The spectral gap from a supersymmetric partner

(a) On the line let W = −(1/4)e^(−2x) − (1/2)e^(−x) + 3 and H₋ = −d²/dx² + W² − W′. Its gap Δ is the slowest relaxation rate of the diffusion dX = −2W(X)dt + √2·dB. Bound Δ.
(b) As in (a), with W = −(1/4)e^(−2x) − 2e^(−x) + 3.

Bounds are rounded outwards (lower ones down, upper ones up). Percentages come from the rounded numbers as printed.

(a) With Q = d/dx + W, H₋ = Q†Q annihilates the normalizable exp(−∫W). QQ† has the same spectrum without that zero, so Δ is the lowest level of H = QQ† = −d²/dx² + V, with V = W² + W′. Put y = e^(−x) > 0, so that y′ = −y and V = y⁴/16 + y³/4 − 3y²/4 − 5y/2 + 9.

The Bakry–Émery bound Δ ≥ inf 2W′ says nothing, as 2W′ = y² + y gets down to 0.

For real w(x), integrating ‖ψ′ + wψ‖² by parts gives H = A†A + U, with A = d/dx + w and U = V + w′ − w². As A†A ≥ 0, Δ ≥ inf U, and a number lies under U if the difference can be written with no negative term.

With w = ay², U = (1/16 − a²)y⁴ + y³/4 − (2a + 3/4)y² − 5y/2 + 9, and inf U is largest near a = −0.226. For w = −y²/4,
  w′ = y²/2 and w² = y⁴/16
  U = y³/4 − y²/4 − 5y/2 + 9
  U − 39/8 = y³/4 − y²/4 − 5y/2 + 33/8 = (y − 2)²(y/4 + 1/4) + (1/2)(y − 5/2)² ≥ 0
so Δ ≥ 39/8 = 4.875.

With w = by + a, U = y⁴/16 + y³/4 − (b² + 3/4)y² − (2ab + b + 5/2)y + 9 − a², and inf U is largest near a = 1.74 and b = −1.06. For w = 7/4 − y,
  w′ = y and w² = y² − 7y/2 + 49/16
  U = y⁴/16 + y³/4 − 7y²/4 + 2y + 95/16
  U − 95/16 = y⁴/16 + y³/4 − 7y²/4 + 2y = y(y − 2)²(y/16 + 1/2) ≥ 0
so Δ ≥ 95/16 > 5.937.

No orthogonality is needed for an upper bound on the partner. Take ψ = φ = y^(9/4) e^(−3y/2), so that ψ′/φ = 3y/2 − 9/4. Averaging over the normalized φ², ⟨yⁿ⁺¹⟩/⟨yⁿ⟩ = (2n + 9)/6, so ⟨y⟩ = 3/2, ⟨y²⟩ = 11/4, ⟨y³⟩ = 143/24 and ⟨y⁴⟩ = 715/48. Then
  kinetic = ⟨9y²/4 − 27y/4 + 81/16⟩ = 99/16 − 81/8 + 81/16 = 9/8
  potential = ⟨y⁴/16 + y³/4 − 3y²/4 − 5y/2 + 9⟩ = 715/768 + 143/96 − 33/16 − 15/4 + 9 = 4307/768
and Δ ≤ 9/8 + 4307/768 = 5171/768 < 6.734.

So 5.937 ≤ Δ ≤ 6.734, a gap of 12% of Δ itself. Numerically (uncertified) Δ ≈ 6.6950. On the same scale the lower bounds 4.875 and 5.937 miss it by 27% and 11%, and the upper by 0.58%.

(b) Put y = e^(−x) > 0, so that y′ = −y and V = y⁴/16 + y³ + 3y² − 10y + 9.

The Bakry–Émery bound Δ ≥ inf 2W′ says nothing, as 2W′ = y² + 4y gets down to 0.

With w = ay², U = (1/16 − a²)y⁴ + y³ + (3 − 2a)y² − 10y + 9, and inf U is largest near a = −0.250. For w = −y²/4,
  w′ = y²/2 and w² = y⁴/16
  U = y³ + 7y²/2 − 10y + 9
  U − 7/2 = y³ + 7y²/2 − 10y + 11/2 = (y − 1)²(y + 11/2) ≥ 0
so Δ ≥ 7/2 = 3.5.

With w = by + a, U = y⁴/16 + y³ + (3 − b²)y² − (2ab + b + 10)y + 9 − a², and inf U is largest near a = 1.94 and b = −2.31. For w = 23/12 − 9y/4,
  w′ = 9y/4 and w² = 81y²/16 − 69y/8 + 529/144
  U = y⁴/16 + y³ − 33y²/16 + 7y/8 + 767/144
  U − 26/5 = y⁴/16 + y³ − 33y²/16 + 7y/8 + 91/720 = (y − 1)²(y²/16 + 9y/8 + 1/8) + 1/720 ≥ 0
so Δ ≥ 26/5 = 5.2.

Take ψ = φ = y² e^(−5y/2), so that ψ′/φ = 5y/2 − 2. Averaging over the normalized φ², ⟨yⁿ⁺¹⟩/⟨yⁿ⟩ = (n + 4)/5, so ⟨y⟩ = 4/5, ⟨y²⟩ = 4/5, ⟨y³⟩ = 24/25 and ⟨y⁴⟩ = 168/125. Then
  kinetic = ⟨25y²/4 − 10y + 4⟩ = 5 − 8 + 4 = 1
  potential = ⟨y⁴/16 + y³ + 3y² − 10y + 9⟩ = 21/250 + 24/25 + 12/5 − 8 + 9 = 1111/250
and Δ ≤ 1 + 1111/250 = 1361/250 = 5.444.

So 5.200 ≤ Δ ≤ 5.444, a gap of 4.5% of Δ itself. Numerically (uncertified) Δ ≈ 5.4389. On the same scale the lower bounds 3.500 and 5.200 miss it by 36% and 4.4%, and the upper by 0.094%.